Stability against breakup of t μ⁺ d̄ μ⁻

Four point charges move in continuous three-dimensional space, with H = Σ pᵢ²/2mᵢ + Σᵢ<ⱼ qᵢqⱼ/rᵢⱼ and ħ = 1. Particles 1 to 4 are t, d̄, μ⁺, μ⁻, with charges +1, −1, +1, −1 and masses 26.58, 17.75, 1, 1 in muon masses, so that energies are in muonic hartree. Only Coulomb forces act, and nothing decays. E is the bottom of the spectrum, at zero total momentum. Labels such as 12 name groups of particles. Is there a bound state, and by how much?

All bounds are rounded outwards (lower ones down, upper ones up). Percentages come from the printed numbers and, except the first trial function's, are rounded down.

By the HVZ theorem the continuum starts at the lowest breakup into two fragments. A trial energy proves binding only against lower bounds on those. A fragment with no attraction counts as 0, and a pair with attraction −g/r and ν = 1/mᵢ + 1/mⱼ has −g²/(2ν). Triples are bounded below by a verified local energy (Barta) or by their pairs. Upper bounds come from Gaussians or from their own breakups. Rounded outwards:
12 (t d̄): g = 1, ν = 1/26.58 + 1/17.75, energy [−5.321397, −5.321396]
14 (t μ⁻): g = 1, ν = 1/26.58 + 1, energy [−0.481871, −0.481870]
23 (d̄ μ⁺): g = 1, ν = 1/17.75 + 1, energy [−0.473334, −0.473333]
34 (μ⁺ μ⁻): g = 1, ν = 2, energy −0.25
123 (t d̄ μ⁺): [−5.331080, −5.321396], not shown to be below its pair 12
124 (t d̄ μ⁻): [−5.328000, −5.321396], not shown to be below its pair 12
134 (t μ⁺ μ⁻): [−0.482615, −0.481870], not shown to be below its pair 14
234 (d̄ μ⁺ μ⁻): [−0.474095, −0.473333], not shown to be below its pair 23

The breakups are:
fragments | their charges | energy
12 + 34 | 0, 0 | [−5.571397, −5.571396]
124 + 3 | −1, +1 | [−5.328000, −5.321396]
123 + 4 | +1, −1 | [−5.331080, −5.321396]
14 + 23 | 0, 0 | [−0.955205, −0.955203]
134 + 2 | +1, −1 | [−0.482615, −0.481870]
234 + 1 | −1, +1 | [−0.474095, −0.473333]
13 + 24 | +2, −2 | 0
The lowest is 12 + 34.

A first trial function is exp(−Σ aᵢⱼrᵢⱼ²), with a₁₂ = 32, a₁₄ = 0.0018, a₂₃ = 0.0017, a₃₄ = 0.070 and the rest zero. Its kinetic energy is (3/2)Σaν ≈ (3/2)(32 × 0.09396 + 0.0018 × 1.038 + 0.0017 × 1.056 + 0.070 × 2) ≈ 4.73. Each ⟨1/r⟩ is √(8/(πΩ)), where Ω is the pair's resistance in a network of conductances aᵢⱼ: Ω₁₂ = 0.03125, Ω₁₃ = 289.5, Ω₁₄ = 289.1, Ω₂₃ = 289.5, Ω₂₄ = 289.1, Ω₃₄ = 14.11. The potential energy is −9.027 + 0.09379 − 0.09385 − 0.09379 + 0.09385 − 0.4248 ≈ −9.45. The total, about −4.72, is 15% short of −5.571397.

Sums of such Gaussians, with every aᵢⱼ locally optimized as a random search adds terms, under a growing cap on their widths, give in ball arithmetic the upper bounds U. Margins are relative, and rounded down.
Gaussians | U | margin below −5.571397 | seconds
1 | −4.7266 | −15.2% | 0.2
3 | −5.4995 | −1.30% | 0.6
8 | −5.5606 | −0.194% | 1.6
20 | −5.570664 | −0.0132% | 3.6
60 | −5.571256 | −0.00254% | 7.2
200 | −5.571337 | −0.00108% | 22

The best U stays 5.9×10⁻⁵ above the fragments' upper bound, with ⟨r₂₃⟩ = 100 in the last trial state. So no binding is found, though these bounds don't exclude it. A separate splitting of H into triples gives E ≥ −5.584, so the binding energy is at most 0.0127.